Ground-state phase diagram of the hard-core lattice gas on the hcp lattice

The infinite hcp lattice consists of the integer points (x, y, z) with x − y ≡ 0 mod 3 for even z and x − y ≡ 1 mod 3 for odd z, with metric R² = x² + xy + y² + 2z². Each site has an occupation n = 0 or 1, and H = Σ V nᵢnⱼ − Σ μ nᵢ, counting each pair once, with couplings labelled by symmetry class. No two particles may form a pair of class 1.

class | R² | example | pairs per site
1 | 3 | (0,0,0) to (1,1,0), Δz = 0 | 3
1′ | 3 | (0,0,0) to (1,0,1), Δz = ±1 | 3
2 | 6 | (0,0,0) to (0,2,1) | 3
4′ | 9 | (0,0,0) to (3,0,0), Δz = 0 | 3

Bound the ground-state energy per site, E₀, for all real V₁′, V₂, V₄′ and μ.

With spatial averages θ = ⟨n⟩ and P = ⟨nᵢnⱼ⟩, the energy per site is E = −μθ + 3V₁′P₁′ + 3V₂P₂ + 3V₄′P₄′. An inequality that holds in every state of a small cluster can be averaged over all the cluster's symmetry images. That makes it a linear constraint on these moments in any configuration, periodic or not. Below, a, b, c, … are the values on a cluster's sites, in order, and brackets give the classes of their pairs.

On the right triangle a (0,0,0), b (3,0,0), c (1,0,1) [ac in class 1′; bc in 2; ab in 4′], the integer N = b+c−a has ⟨N⟩ = θ and ⟨N²⟩ = 3θ − 2P₁′ + 2P₂ − 2P₄′, so N(N−1) ≥ 0 gives L₁ = θ − P₁′ + P₂ − P₄′ ≥ 0.
On the sites of L₁, (a−b+c)(a−b+c−1) ≥ 0 gives L₂ = θ + P₁′ − P₂ − P₄′ ≥ 0.
On the regular tetrahedron a (2,−1,0), b (0,0,0), c (1,1,0), d (1,0,1) [ab, ac, bc excluded; ad, bd, cd in 1′], N = a+b+c−d has ⟨N⟩ = 2θ and ⟨N²⟩ = 4θ − 6P₁′, so N(N−1) ≥ 0 gives L₃ = θ − 3P₁′ ≥ 0.
On the tetrahedron a (0,0,0), b (1,1,0), c (−1,2,0), d (1,0,1) [ab, ac, bc excluded; ad, bd in 1′; cd in 2], N = a+b+c−d has ⟨N⟩ = 2θ and ⟨N²⟩ = 4θ − 4P₁′ − 2P₂, so N(N−1) ≥ 0 gives L₄ = θ − 2P₁′ − P₂ ≥ 0.
On the rhombus a (2,−1,0), b (0,0,0), c (3,0,0), d (1,1,0) [ab, ac, ad, bd, cd excluded; bc in 4′], N = a+b+c+d has ⟨N⟩ = 4θ and ⟨N²⟩ = 4θ + 2P₄′, so (N−1)(N−2) ≥ 0 gives L₅ = 1 − 4θ + P₄′ ≥ 0.
On a (2,−1,0), b (0,0,0), c (3,0,0), d (1,1,0), e (1,0,1) [ab, ac, ad, bd, cd excluded; ae, be, de in 1′; ce in 2; bc in 4′], N = a+b+c+d−e has ⟨N⟩ = 3θ and ⟨N²⟩ = 5θ − 6P₁′ − 2P₂ + 2P₄′, so N(N−1) ≥ 0 gives L₆ = θ − 3P₁′ − P₂ + P₄′ ≥ 0.
On the regular octahedron a (0,0,0), b (1,1,0), c (−1,2,0), d (1,0,1), e (−1,1,1), f (0,2,1) [ab, ac, bc, de, df, ef excluded; ad, ae, bd, bf, ce, cf in 1′; af, be, cd in 2], N = a+b+c+d+e+f has ⟨N⟩ = 6θ and ⟨N²⟩ = 6θ + 12P₁′ + 6P₂, so (N−1)(N−2) ≥ 0 gives L₇ = 1 − 6θ + 6P₁′ + 3P₂ ≥ 0.
On a (0,0,0), b (1,1,0), c (−1,2,0), d (0,3,0), e (1,0,1), f (−1,1,1), g (2,1,1), k (0,2,1), add these lines, whose means follow the arrows:
  −(a + b + c + e + f + k) → −6θ
  ae + af + be + bk + cf + ck → 6P₁′
  ak + bf + ce − dg → 2P₂
  ad + fg → 2P₄′
Over 36 allowed states the least sum is −1, so L₈ = 1 − 6θ + 6P₁′ + 2P₂ + 2P₄′ ≥ 0.
On a (2,−1,0), b (0,0,0), c (3,0,0), d (1,1,0), e (2,2,0), f (0,3,0), g (1,0,1), k (2,1,1), l (0,2,1), add:
  2(g + k + l) − f − 3a − 4(c + d + e) → −10θ
  −2(ck + dg + dk + dl + ek + fl) − 3(ag + bg) → −18P₁′
  −2(cg + el + fk) → −6P₂
  3(ae + bc + cf) − 3bf → 6P₄′
  eg + fg − 2cl → 0, in a further class 4, with R² = 9
Over 56 allowed states the least sum is −4, so L₉ = 2 − 5θ − 9P₁′ − 3P₂ + 3P₄′ ≥ 0.
On the sites of L₉, add:
  −(b + f + g + k + l) − 2(a + c + e) − 3d → −14θ
  ag + bg + dg + dk + dl + ek + fl → 7P₁′
  el + fk → 2P₂
  ae + bc + cf − bf → 2P₄′
Over 56 allowed states the least sum is −3, so L₁₀ = 3 − 14θ + 7P₁′ + 2P₂ + 2P₄′ ≥ 0.
On a (2,−1,0), b (0,0,0), c (3,0,0), d (1,1,0), e (−1,2,0), f (2,2,0), g (0,3,0), k (0,−1,1), l (3,−1,1), m (1,0,1), o (−1,1,1), p (2,1,1), r (0,2,1), add:
  −(e + f + g + k + l) − 2(a + b + c + o + p) − 3(d + m + r) → −24θ
  al + am + bk + bm + bo + cl + cp + dm + dp + dr + er + gr → 12P₁′
  ap + br + cm + dl → 4P₂
  af + bc + kr + lr + op − kl → 4P₄′
Over 266 allowed states the least sum is −5, so L₁₁ = 5 − 24θ + 12P₁′ + 4P₂ + 4P₄′ ≥ 0.

These, with the obvious P₁′ ≥ 0, P₂ ≥ 0 and P₄′ ≥ 0, enclose a polytope with 10 vertices. As E is linear, its least value at a vertex bounds E₀ from below.

vertex | k with Lₖ = 0 | θ | P₁′ | P₂ | P₄′ | E
I | 1, 2, 3, 4, 6 | 0 | 0 | 0 | 0 | 0
II | 1, 2, 3, 4, 5, 7, 9, 10 | 1/3 | 1/9 | 1/9 | 1/3 | (V₁′ + V₂ + 3V₄′ − μ)/3
III | 1, 2, 7 | 1/6 | 0 | 0 | 1/6 | (3V₄′ − μ)/6
IV | 3, 4, 6, 9 | 1/4 | 1/12 | 1/12 | 1/12 | (V₁′ + V₂ + V₄′ − μ)/4
V | 3, 5, 6, 7, 8, 9, 11 | 1/4 | 1/12 | 0 | 0 | (V₁′ − μ)/4
VI | 2, 4, 5, 6, 8, 9, 10, 11 | 1/4 | 0 | 1/4 | 0 | (3V₂ − μ)/4
VII | 2, 7, 8, 10, 11 | 1/4 | 0 | 1/6 | 1/12 | (2V₂ + V₄′ − μ)/4
VIII | 7, 8 | 1/6 | 0 | 0 | 0 | −μ/6
IX | 1, 3, 7 | 1/4 | 1/12 | 0 | 1/6 | (V₁′ + 2V₄′ − μ)/4
X | 5, 7, 10, 11 | 7/24 | 1/12 | 1/12 | 1/6 | (6V₁′ + 6V₂ + 12V₄′ − 7μ)/24

Periodic structures realize these:
I: the empty lattice.
II: particles only where y ≡ 0 mod 3 (6-site cell, space group Cmcm).
III: particles only where 2x + 3z ≡ 0 mod 6 (6-site cell, space group P-62m).
IV: particles only where y ≡ 0 mod 4 (8-site cell, space group Pmma).
V: particles only at (0,0,0), (1,0,1), with periods (0,0,2), (2,2,0), (−2,4,0) (8-site cell, space group Cmcm).
VI: particles only at (0,0,0), (0,2,1), with periods (0,0,2), (2,2,0), (−2,4,0) (8-site cell, D0₁₉ order).
VII: particles only where y + 2z ≡ 0 mod 4 (8-site cell, space group Pmmn).
VIII: particles only where 4x − y ≡ 0, 7 mod 18 (12-site cell, space group P2₁/m).
IX: particles only where x + y + 4z ≡ 0, 3 mod 8 (16-site cell, space group Pnma).
X: particles only at (0,0,0), (2,2,0), (4,4,0), (1,0,1), (4,0,1), (1,3,1), (4,3,1), with periods (0,0,2), (6,0,0), (0,6,0) (24-site cell, space group P-62m).

As all 10 are realized, the bound is always exact. A realized vertex is a ground state wherever no adjacent vertex (in brackets) is lower, for example:
VIII: μ ≥ 0 (I), V₄′ ≥ 0 (III), 3V₁′ ≥ μ (V), 9V₂ ≥ μ (VI), 6V₂ + 3V₄′ ≥ μ (VII).
IX: μ ≥ V₁′ + 2V₄′ (I), V₁′ + 4V₂ + 6V₄′ ≥ μ (II), μ ≥ 3V₁′ (III), V₄′ ≤ 0 (V).
X: 2V₁′ + 2V₂ + 12V₄′ ≥ μ (II), μ ≥ 6V₂ + 12V₄′ (V), 12V₂ + μ ≥ 6V₁′ + 12V₄′ (VI), 6V₂ + μ ≥ 6V₁′ + 6V₄′ (VII).

The last table starts from the box in which each moment has its own range, and admits the Lₖ by cluster size. It counts the region's vertices and those that a structure realizes. The searches whose results were kept took 0.4 s, with candidate clusters and inequalities already listed.

inequalities | vertices | realized | relative volume
none | 16 | 1 | 7680
up to 3 sites | 8 | 1 | 1920
up to 4 sites | 8 | 4 | 1.92
up to 5 sites | 8 | 4 | 1.87
up to 6 sites | 10 | 7 | 1.04
up to 8 sites | 10 | 8 | 1.02
up to 9 sites | 10 | 9 | 1.002
up to 13 sites | 10 | 10 | 1.000